The best order of 9 unequal inverse-square repellers in a quartic well

9 classical particles move on the x axis: 5 of kind A (charge q = 2, trap energy 0.5x⁴), 3 of kind B (charge q = 6, trap energy 1.5x⁴) and 1 of kind C (charge q = 9, trap energy 2.25x⁴). A pair at distance r adds qq′/r². Find the order in the ground state, and enclose its energy E₀.

Bounds, including the cost of other orders, are rounded outwards (lower ones down, upper ones up), and the closest rival's energy down and its slack up. Percentages come from the printed bounds.

In a fixed order each pair energy is convex in x′ − x, so it lies above its tangent at trial positions, a constant force 2qq′/r³. The particles then decouple. With G the net force on one from the others, minimizing qx⁴/4 − Gx gives E ≥ E_trial − Σ [qx⁴/4 − Gx + ¾(G⁴/q)^(1/3)] for that whole order. Take AABBBACAA at −3.047, −2.471, −1.752, −0.829, 0.103, 0.811, 1.608, 2.434, 3.02. For each later particle, a row gives the distance, the pair energy and the force on that particle.
A₁ | 0.576, 12.0563, 41.862 | 1.295, 7.1555, 11.051 | 2.218, 2.4393, 2.2 | 3.15, 1.2094, 0.768 | 3.858, 0.2687, 0.139 | 4.655, 0.8307, 0.357 | 5.481, 0.1331, 0.049 | 6.067, 0.1087, 0.036
A₂ | 0.719, 23.2126, 64.569 | 1.642, 4.4508, 5.421 | 2.574, 1.8112, 1.407 | 3.282, 0.3713, 0.226 | 4.079, 1.0818, 0.53 | 4.905, 0.1663, 0.068 | 5.491, 0.1327, 0.048
B₃ | 0.923, 42.257, 91.565 | 1.855, 10.462, 11.28 | 2.563, 1.8268, 1.425 | 3.36, 4.7832, 2.847 | 4.186, 0.6848, 0.327 | 4.772, 0.527, 0.221
B₄ | 0.932, 41.4449, 88.937 | 1.64, 4.4616, 5.441 | 2.437, 9.0925, 7.462 | 3.263, 1.1271, 0.691 | 3.849, 0.81, 0.421
B₅ | 0.708, 23.9395, 67.626 | 1.505, 23.8408, 31.682 | 2.331, 2.2085, 1.895 | 2.917, 1.4103, 0.967
A₆ | 0.797, 28.3371, 71.109 | 1.623, 1.5185, 1.871 | 2.209, 0.8197, 0.742
C₇ | 0.826, 26.3823, 63.88 | 1.412, 9.0282, 12.788
A₈ | 0.586, 11.6484, 39.755
particle | G | qx³ | slack
A₁ | −56.462 | −56.578 | 0.00012
A₂ | −30.407 | −30.175 | 0.00073
B₃ | −32.045 | −32.267 | 0.00045
B₄ | −3.766 | −3.418 | 0.0048
B₅ | 0.222 | 0.007 | 0.033
A₆ | 1.135 | 1.067 | 0.00058
C₇ | 37.319 | 37.42 | 7.3×10⁻⁵
A₈ | 29.026 | 28.84 | 0.00049
A₉ | 54.978 | 55.087 | 0.00011
The rows' pair energies sum to 24.2017 + 31.2267 + 60.5408 + 56.9361 + 51.3991 + 30.6753 + 35.4105 + 11.6484, and the trap adds 150.9792. The minimum for AABBBACAA is therefore in [452.977, 453.018].

trial for AABBBACAA | lower | upper | gap/E₀
equal spacing 0.8 from −3.2, matched to the equilibrium | 176 | 473 | 66%
equilibrium rounded to 0.1 | 405 | 456 | 11%
equilibrium rounded to 0.01 | 452.11 | 453.04 | 0.21%
equilibrium rounded to 0.001 | 452.977 | 453.018 | 0.0091%

The closest rival, AABBABCAA, taken at −3.047, −2.472, −1.753, −0.836, −0.136, 0.568, 1.608, 2.436, 3.022, has the unbalanced forces −0.074, 0.115, −0.233, 0.093, 0.308, −0.496, 0.357, 0.031, −0.107, so it can't go below its energy less its slack, 453.657 − 0.189 = 453.468. Certifying all 252 orders (up to reflection) at their equilibria, in interval arithmetic, took 0.6 s. The table has the lowest 14 and the highest two.
rank | order | spacings | E, at least
1 | AABBBACAA | 0.58, 0.72, 0.92, 0.93, 0.71, 0.80, 0.83, 0.59 | 453.0175
2 | AABBABCAA | 0.58, 0.72, 0.92, 0.70, 0.70, 1.04, 0.83, 0.59 | 453.657
3 | AABBACBAA | 0.58, 0.72, 0.92, 0.71, 0.81, 1.04, 0.72, 0.58 | 453.800
4 | AABABBCAA | 0.57, 0.72, 0.69, 0.69, 0.94, 1.05, 0.83, 0.59 | 454.49
5 | AAACBBBAA | 0.56, 0.52, 0.79, 1.06, 0.95, 0.93, 0.72, 0.58 | 454.65
6 | AABACBBAA | 0.58, 0.72, 0.70, 0.80, 1.06, 0.93, 0.72, 0.58 | 454.92
7 | AAABBBCAA | 0.56, 0.51, 0.69, 0.93, 0.95, 1.05, 0.83, 0.59 | 455.44
8 | AACABABBA | 0.58, 0.82, 0.79, 0.70, 0.69, 0.69, 0.92, 0.81 | 455.45
9 | AABBACABA | 0.58, 0.72, 0.92, 0.71, 0.80, 0.79, 0.70, 0.80 | 455.50
10 | AABABCBAA | 0.58, 0.72, 0.69, 0.70, 1.06, 1.04, 0.72, 0.58 | 455.53
11 | AAACABBBA | 0.56, 0.52, 0.78, 0.80, 0.71, 0.93, 0.93, 0.81 | 455.71
12 | AACABBABA | 0.58, 0.82, 0.79, 0.70, 0.92, 0.69, 0.69, 0.80 | 455.75
13 | AABACABBA | 0.57, 0.71, 0.70, 0.79, 0.80, 0.70, 0.93, 0.81 | 456.09
14 | AABABACBA | 0.57, 0.71, 0.69, 0.69, 0.70, 0.80, 1.05, 0.81 | 456.51
251 | BAAAAABBC | 0.66, 0.46, 0.45, 0.45, 0.46, 0.65, 0.89, 1.02 | 497.44
252 | BBAAAAABC | 0.91, 0.64, 0.46, 0.45, 0.45, 0.46, 0.64, 1.01 | 497.48
The first equilibrium's energy is at most 453.0176. So 453.0175 ≤ E₀ ≤ 453.0176, and the ground state is AABBBACAA. Any inequivalent order costs at least 0.63 more, about 0.14% of E₀.